Ising model on the fcc lattice, with J₁, J₂, J₃, J₄, J₅ and J₇

The infinite fcc lattice consists of the integer points (x, y, z) with x + y + z even, with metric R² = x² + y² + z². Each site has a spin σ = ±1, and H = Σ J σᵢσⱼ, counting each pair once, with couplings labelled by symmetry class.

class | R² | example | pairs per site
1 | 2 | (0,0,0) to (1,1,0) | 6
2 | 4 | (0,0,0) to (2,0,0) | 3
3 | 6 | (0,0,0) to (2,1,1) | 12
4 | 8 | (0,0,0) to (2,2,0) | 6
5 | 10 | (0,0,0) to (3,1,0) | 12
7 | 14 | (0,0,0) to (3,2,1) | 24

Bound the ground-state energy per site, E₀, for (J₁, J₂, J₃, J₄, J₅, J₇) = (4, −1, −1, 1, 1, 1) and (−8, −2, 1, −2, 1, 1).

With spatial averages C = ⟨σᵢσⱼ⟩, the energy per site is E = 6J₁C₁ + 3J₂C₂ + 12J₃C₃ + 6J₄C₄ + 12J₅C₅ + 24J₇C₇. An inequality that holds in every state of a small cluster can be averaged over all the cluster's symmetry images. That makes it a linear constraint on these moments in any configuration, periodic or not. Below, a, b, c, … are the values on a cluster's sites, in order, and brackets give the classes of their pairs. Each step adds a constraint that the last optimum violates, and minimizes E again. The steps were picked from a wider search, with the final certificate known.

For (4, −1, −1, 1, 1, 1), E = 24C₁ − 3C₂ − 12C₃ + 6C₄ + 12C₅ + 24C₇. Term by term, E ≥ −81 at the moments (C₁, C₂, C₃, C₄, C₅, C₇) = (−1, 1, 1, −1, −1, −1).
On the 5-site cluster a (2,0,0), b (0,2,0), c (1,3,0), d (3,0,1), e (0,1,3), add these lines, whose means follow the arrows:
  ad + bc → 2C₁
  ab → C₄
  ac + be → 2C₅
  ae + bd + cd + ce + de → 5C₇
Over 2⁵ states the least sum is −2, so L₁ = 2 + 2C₁ + C₄ + 2C₅ + 5C₇ ≥ 0. It was −8 at the last optimum; now linear programming gives E ≥ −213/5 at (−1, 1, 1, −1, −1, 3/5).
On the 5-site cluster a (−1,2,−1), b (0,0,0), c (2,0,0), d (0,1,1), e (2,1,1), add:
  bd + ce → 2C₁
  −(bc + de) → −2C₂
  −(ab + ad + be + cd) → −4C₃
  ac + ae → 2C₇
Over 2⁵ states the least sum is −2, so L₂ = 1 + C₁ − C₂ − 2C₃ + C₇ ≥ 0. It was −12/5; now E ≥ −171/5 at (−1, −1, 4/5, −1, −1, 3/5).
On a (2,0,0), b (3,1,0), c (0,2,0), d (1,3,0), e (0,0,2), add:
  ab + cd → 2C₁
  ac + ae + bd + ce → 4C₄
  ad + bc → 2C₅
  be + de → 2C₇
Over 2⁵ states the least sum is −2, so L₃ = 1 + C₁ + 2C₄ + C₅ + C₇ ≥ 0. It was −12/5; now E ≥ −31 at (−1, −1, 2/3, 1/3, −1, 1/3).
On a (0,0,0), b (3,1,0), c (0,2,0), d (3,0,1), e (0,1,1), f (3,2,1), g (0,0,2), k (3,1,2), l (0,2,2) [ae, bd, bf, ce, dk, eg, el, fk in class 1; ac, ag, bk, cl, df, gl in 2; al, cg in 4; ab, ad, bc, be, cf, de, dg, ef, ek, fl, gk, kl in 5; af, ak, bg, bl, cd, ck, dl, fg in 7], ⟨(a+b+c+d+e+f+g+k+l)²⟩ = 9 + 16C₁ + 12C₂ + 4C₄ + 24C₅ + 16C₇ ≥ 1, as the sum is odd, so L₄ = 2 + 4C₁ + 3C₂ + C₄ + 6C₅ + 4C₇ ≥ 0. It was −28/3; now E ≥ −67/3 at (−1, −7/9, 2/9, −1/3, 1, −1/3).
On a (1,0,−1), b (0,1,−1), c (1,−1,0), d (0,0,0), e (−1,1,0), f (2,2,0), g (0,−1,1), k (−1,0,1), l (2,0,2), m (0,2,2) [ab, ac, ad, bd, be, cd, cg, de, dg, dk, ek, gk in 1; ae, af, ag, bc, bf, bk, ck, cl, eg, em, gl, km in 3; ak, bg, ce, df, dl, dm, fl, fm, lm in 4; al, bm, cf, ef, gm, kl in 5; am, bl, cm, el, fg, fk in 7], ⟨(a+b+c+2d+e+f+g+k+l+m)²⟩ = 13 + 36C₁ + 24C₃ + 24C₄ + 12C₅ + 12C₇ ≥ 1, so L₅ = 1 + 3C₁ + 2C₃ + 2C₄ + C₅ + C₇ ≥ 0. It was −14/9; now E ≥ −507/25 at (−1, −21/25, 4/25, 3/5, 1, −13/25).
On a (0,0,0), b (1,1,0), c (1,0,1), d (0,1,1), e (2,2,2) [ab, ac, ad, bc, bd, cd in 1; be, ce, de in 3; ae in a further class 6, with R² = 12], ⟨(a+b+c+d−e)²⟩ = 5 + 12C₁ − 6C₃ − 2C₆ ≥ 1, so 2 + 6C₁ − 3C₃ − C₆ ≥ 0. On a (1,0,−1), b (0,1,−1), c (0,0,0), d (3,2,1), e (2,3,1) [ab, ac, bc, de in 1; ad, be in 6; ae, bd, cd, ce in 7], ⟨(a+b+c+d+e)²⟩ = 5 + 8C₁ + 8C₇ + 4C₆ ≥ 1, so 1 + 2C₁ + 2C₇ + C₆ ≥ 0. Adding these two cancels C₆ and leaves L₆ = 3 + 8C₁ − 3C₃ + 2C₇ ≥ 0. It was −163/25; now E ≥ −498/31 at (−7/31, 2/31, 7/31, −8/31, 0, −8/31).
The certificate is E + 498/31 = (271/124)L₁ + (759/124)L₂ + (53/248)L₃ + (129/124)L₄ + (291/248)L₅ + (87/124)L₆, in which no term is negative. From above, a search of periodic cells suggests σ = −1 only at (0,1,−1), (1,4,−1), (−1,−1,0), (0,0,0), (2,0,0), (0,2,0), (2,2,0), (−1,3,0), (0,4,0), (2,−1,1), (−1,0,1), (1,0,1), (−1,2,1), (1,2,1), (2,3,1), (1,4,1), (2,0,2), (1,1,2), (2,2,2), (0,4,2), (2,4,2), (0,−1,3), (0,1,3), (0,3,3), (1,−1,4), (1,1,4), (1,3,4), with periods (3,0,3), (3,0,−3), (0,6,0) (54-site cell). Per cell 196 of 324, 76 of 162, 264 of 648, 196 of 324, 328 of 648 and 784 of 1296 pairs are antiparallel, and the moments are (−17/81, 5/81, 5/27, −17/81, −1/81, −17/81), so −498/31 ≤ E₀ ≤ −125/9. The gap, (271/124)·(8/27) + (759/124)·(4/27) + (53/248)·(4/27) + (129/124)·(2/9) + (291/248)·(8/81) + (87/124)·(28/81) = 607/279, comes from L₁ = 8/27, L₂ = 4/27, L₃ = 4/27, L₄ = 2/9, L₅ = 8/81 and L₆ = 28/81. The search did not close it.
Relative to the ordering energy (a uniformly random configuration’s energy minus this one’s), 125/9, the gap went 483%, 207%, 146%, 123%, 61%, 46%, 16%, and dropping one constraint widens it to 54% (L₁), 89% (L₂), 17% (L₃), 51% (L₄), 27% (L₅) or 46% (L₆). The simpler choice of σ = −1 only at (0,1,−1), (0,0,0), (0,2,0), (1,0,1), (0,0,2), (1,1,2), (1,1,4), (0,1,5), with periods (1,2,−1), (−1,2,1), (4,0,4) (16-site cell) has moments (−1/4, 1/6, 1/6, 0, −1/12, −1/6), so the certificate's nonzero terms are L₁ = 1/2, L₂ = 1/12, L₃ = 1/2, L₄ = 1/3, L₅ = 1/3 and L₆ = 1/6, and it lies (271/124)·(1/2) + (759/124)·(1/12) + (53/248)·(1/2) + (129/124)·(1/3) + (291/248)·(1/3) + (87/124)·(1/6) = 159/62 above the lower bound.

For (−8, −2, 1, −2, 1, 1), E = −48C₁ − 6C₂ + 12C₃ − 12C₄ + 12C₅ + 24C₇. With L₁ to L₆, E ≥ −522/5 at (1, 1, −1, 1, −1, −3/5).
On (0,0,0), (1,1,0), (−1,0,1) [ab, ac in 1; bc in 3], (b+c−a)² ≥ 1 gives L₇ = 1 − 2C₁ + C₃ ≥ 0. It was −2; now E ≥ −66 at (1, −1, 1, 1, 0, −1).
On (0,0,0), (−2,2,0), (1,0,1) [ac in 1; ab in 4; bc in 7], (b+c−a)² ≥ 1 gives L₈ = 1 − C₁ − C₄ + C₇ ≥ 0. It was −2; now E ≥ −990/19 at (11/19, 1, 3/19, 3/19, −1, −5/19).
On (−2,0,0), (0,0,0), (1,1,0) [bc in 1; ab in 2; ac in 5], (a−b+c)² ≥ 1 gives L₉ = 1 − C₁ − C₂ + C₅ ≥ 0. It was −30/19; now E ≥ −750/17 at (47/51, −5/17, 43/51, −23/51, −19/51, −9/17).
On (1,3,0), (3,0,1), (0,1,3) [all pairs in class 7], (a+b+c)² ≥ 1 gives L₁₀ = 1 + 3C₇ ≥ 0. It was −10/17; now E ≥ −386/9 at (1, −13/27, 1, −1/3, −13/27, −1/3).
On (1,−1,0), (0,0,0), (3,1,0) [ab in 1; ac in 4; bc in 5], (b+c−a)² ≥ 1 gives L₁₁ = 1 − C₁ − C₄ + C₅ ≥ 0. It was −4/27; now E ≥ −42 at (1, −1/3, 1, −1/3, −1/3, −1/3).
On (0,0,0), (1,1,0), (2,2,0) [ab, bc in 1; ac in 4], (a−b+c)² ≥ 1 gives L₁₂ = 1 − 2C₁ + C₄ ≥ 0. It was −4/3; now E ≥ −118/3 at (5/9, 1/9, 1/9, 1/9, −1/3, −1/3).
On a (0,0,0), b (3,1,0), c (0,3,1), d (0,0,2), e (3,1,2) [ad, be in 2; ab, ac, cd, de in 5; ae, bc, bd, ce in 7], ⟨(a+b+c+d+e)²⟩ = 5 + 4C₂ + 8C₅ + 8C₇ ≥ 1, so L₁₃ = 1 + C₂ + 2C₅ + 2C₇ ≥ 0. It was −2/9; now E ≥ −350/9 at (5/9, 5/27, 1/9, 1/9, −7/27, −1/3).
On a (1,0,−1), b (0,1,−1), c (1,−1,0), d (0,0,0), e (−1,1,0), f (2,2,0), g (0,−1,1), k (−1,0,1), l (2,1,1), m (1,2,1), o (2,0,2), p (1,1,2), r (0,2,2) [ab, ac, ad, bd, be, cd, cg, de, dg, dk, ek, fl, fm, gk, lm, lo, lp, mp, mr, op, pr in 1; ae, af, ag, al, bc, bf, bk, bm, ck, cl, co, dl, dm, dp, eg, em, er, fp, go, gp, kp, kr, lr, mo in 3; ak, am, bg, bl, ce, cp, df, do, dr, ep, fo, fr, gl, km, or in 4; ao, ap, bp, br, cf, cm, ef, el, gm, gr, kl, ko in 5; ar, bo, cr, eo, fg, fk in 7], ⟨(a+b+c−4d+e+2f+g+k−l−m+2o−p+2r)²⟩ = 37 − 54C₁ + 36C₃ − 30C₄ + 12C₅ + 24C₇ ≥ 1, so L₁₄ = 6 − 9C₁ + 6C₃ − 5C₄ + 2C₅ + 4C₇ ≥ 0. It was −20/27; now E ≥ −1010/27 at (5/9, 5/27, 19/81, 1/9, −7/27, −1/3).
On (0,0,0), (1,1,0), (3,2,1) [ab in 1; bc in 3; ac in 7], (a−b+c)² ≥ 1 gives L₁₅ = 1 − C₁ − C₃ + C₇ ≥ 0. It was −10/81; now E ≥ −110/3 at (5/9, 5/9, 1/9, 1/9, 1/9, −1/3).
The certificate is E + 110/3 = L₇ + 6L₉ + (5/3)L₁₀ + 3L₁₂ + 3L₁₄ + 7L₁₅. Take σ = −1 only where z ≡ 0, 1, 2 mod 6 (6-site cell). Per cell 8 of 36, 4 of 18, 32 of 72, 16 of 36, 32 of 72 and 96 of 144 pairs are antiparallel, which matches the optimum, so E₀ = −110/3.
Relative to the ordering energy, 110/3, the gap went 185%, 80%, 42%, 20%, 17%, 15%, 7.3%, 6.1%, 2.0%, 0, and dropping one constraint reopens it to 15% (L₉), 5.2% (L₁₀), 1.2% (L₁₂), 6.1% (L₁₄) or 2.0% (L₁₅). Dropping just L₇ costs nothing. As C₂ = 5/9 − (23/6)L₇ − L₉ − (7/18)L₁₀ + (5/2)L₁₂ + (1/2)L₁₄ − (5/6)L₁₅, any configuration within ε of E₀ has 5/9 − (23/6)ε ≤ C₂ ≤ 5/9 + (5/6)ε.

The searches whose results were kept took 3 s.